A Delsarte–Yudin test of the axes through a regular simplex with 10 vertices as a ground state of exp(−r²) on ℝP⁸

N = 10 undirected axes in ℝ⁹ act as classical particles. Two at an angle θ have the distance r = sin θ. The energy E sums exp(−r²) over all 45 pairs, and E₀ is its minimum. The candidate is the axes through the vectors in ℝ¹⁰ with 1 entry 9 and 9 entries −1, normalized, in the hyperplane of zero sum.

Bounds are rounded outwards (lower ones down, upper ones up).

Each has squared length 90. Moving j of the positive entries, in C(1, j) C(9, j) ways, lowers the dot product by 100j, so the inner product of the unit vectors is 1 − (10/9)j. For axes these inner products are squared.

With t = cos²θ, a pair has f(t) = exp(t − 1). The zonal polynomials of ℝP⁸ are P₁ = (9t − 1)/8, P₂ = (143t² − 66t + 3)/80, P₃ = (221t³ − 195t² + 39t − 1)/64, … Decimals are calculated from unrounded values, and then rounded.
t | partners n | f | P₁ | P₂ | P₃
1/81 | 9 | 0.37244931 | −1/9 | 181/6561 | −4549/531441
So E/N = ½ Σ n f = 1.6760219. The candidate's structure factors S_k = 1 + Σ n P_k are S₁ = 0, S₂ = 910/729, S₃ = 54500/59049, so it's a 1-design. Any configuration's S_k are sums of squares, and for h = Σ c_k P_k,
2E/N = 10c₀ − h(1) + Σ n (f − h) + Σ_(k≥1) c_k S_k.
A bound needs h ≤ f and c₁, c₂, … ≥ 0.

Equality needs h to touch f at the candidate's value of t, tangentially. That takes degree 1, which the design's strength covers. At t = 1/81, f = 0.37244931 and f′ = 0.37244931, so the tangent is h = 0.40923443 + 0.33106606 P₁. The slack f − h = (t − 1/81)² f⁽²⁾(ξ)/2 is nonnegative, like every derivative of f.

Hence E₀/N ≥ (10c₀ − h(1))/2 ≈ (10 × 0.40923443 − 0.74030049)/2. Both slack sums vanish exactly on the candidate, so it is a ground state, and 1.676021 ≤ E₀/N ≤ 1.676022. Newton's products have no negative coefficient on P₁, P₂, …, so the proof works for every f with nonnegative derivatives: the candidate is universally optimal in Cohn and Kumar's sense.